Effective mass along ∇x from the ground state's density, in a base-centred monoclinic lattice with space group C2/m

In the infinite continuum, H = −∇² + (∇²√ρ)/√ρ has ground state √ρ, where

ρ = 1 + 0.6 C₁ + 0.25 C₂
C₁ = cos x cos y
C₂ = cos z

The coordinates are the phases of the reciprocal basis vectors, in which ∇² = ∂x² + 0.5∂x∂z + 0.75∂y² + 2∂z². For small k along ∇x the lowest band is φ|k|². Bound φ = m/m*, which is also a mean-field condensate's superfluid fraction at this density.

Bounds are rounded outwards (lower ones down, upper ones up). Percentages come from the printed numbers.

For periodic u, the state √ρ exp(iκ(x + u)) has energy κ²J, where J = ⟨ρ|∇(x + u)|²⟩ is a mean over the cell. The best u is exact to order κ², so φ = min J. Term by term, 0.15 ≤ ρ ≤ 1.85, so φ ≥ 0.15. By Cauchy–Schwarz, any conserved current also gives a lower bound. A uniform one gives φ ≥ 1/⟨1/ρ⟩ ≥ 0.84. At fixed x, ρ averages to 1, so no u(x) improves on φ ≤ 1.

Any u has a residual r = ∇·ρ∇(x + u), and correcting it would lower J by exactly ⟨r (−∇·ρ∇)⁻¹ r⟩. Replacing ρ there by its extremes puts the minimum between J − R/0.15 and J − R/1.85, where R = ⟨r (−∇²)⁻¹ r⟩. These seven waves are needed, with −∇²f = tf:

wave | t | mean square
f₁ = sin x cos y | 1.75 | 1/4
f₂ = sin z | 2 | 1/2
f₃ = sin(x − z) cos y | 3.25 | 1/4
f₄ = sin 2x | 4 | 1/2
f₅ = sin(x + z) cos y | 4.25 | 1/4
f₆ = sin 2x cos 2y | 7 | 1/4
f₇ = sin 2z | 8 | 1/2

∇x·∇C₁ = −f₁ and ∇x·∇C₂ = −0.25 f₂. So u = 0 has r = −0.6 f₁ − 0.0625 f₂ and R = 0.6²×(1/4)/1.75 + 0.0625²×(1/2)/2 ≈ 0.05241, giving 0.650 ≤ φ ≤ 0.972, which gains nothing from below. Next vary u in f₁ and f₂.

−∇·(C₁∇f₁) = (1/2) f₄ + (7/8) f₆
−∇·(C₂∇f₁) = (3/4) f₃ + f₅
−∇·(C₁∇f₂) = −(7/8) f₃ + (9/8) f₅
−∇·(C₂∇f₂) = 2 f₇

With coefficients c₁ and c₂, J = 1 + 0.3 c₁ + 0.0625 c₂ + 0.4375 c₁² + c₂². Near its minimum, u = −0.34 f₁ − 0.03 f₂ has J ≈ 0.9476 and
r = −0.005 f₁ − 0.0025 f₂ + 0.048 f₃ + 0.102 f₄ + 0.10525 f₅ + 0.1785 f₆ + 0.015 f₇.
Then R ≈ 0.00329 (its largest parts being 40% from f₄, 35% from f₆ and 20% from f₅), so 0.925 ≤ φ ≤ 0.946. The best u has the symmetry of ∇x·∇ρ, and all such waves up to a cutoff give:

symmetrized waves in u | J ≤ | φ ≥ | φ ≤ | width/(1 − φ) | time
2 with t ≤ 2 | 0.948 | 0.925 | 0.946 | 37% | 1 ms
5 with t ≤ 4.25 | 0.9454 | 0.9354 | 0.9446 | 16% | 0.8 ms
12 with t ≤ 8 | 0.9439 | 0.9416 | 0.9437 | 3.7% | 1 ms
27 with t ≤ 14.75 | 0.94347 | 0.94299 | 0.94343 | 0.78% | 1 ms
60 with t ≤ 25.25 | 0.943362 | 0.943309 | 0.943358 | 0.086% | 2 ms
135 with t ≤ 43 | 0.9433486 | 0.9433443 | 0.9433483 | 0.0071% | 4 ms
298 with t ≤ 73.75 | 0.94334742 | 0.94334724 | 0.94334741 | 0.00030% | 19 ms

So 1.06005485 ≤ m*/m ≤ 1.06005505. Second order in ρ − 1 gives 1 − 0.05241, which is provably too high, by about 7.5% of 1 − φ. Along ∇y, φ lies in [0.9587, 0.9588], so that direction is lighter. Along ∇z, φ lies in [0.9644, 0.9645], so that direction is lighter.

Changing the modulation gives:

ρ | second order | certified φ
1 + 0.3 C₁ + 0.125 C₂ | 0.9869 | [0.9866, 0.9867]
1 + 0.25 C₂ | 0.9990 | [0.9990, 0.9991]
1 + 0.6 C₁ | 0.9486 | [0.9457, 0.9458]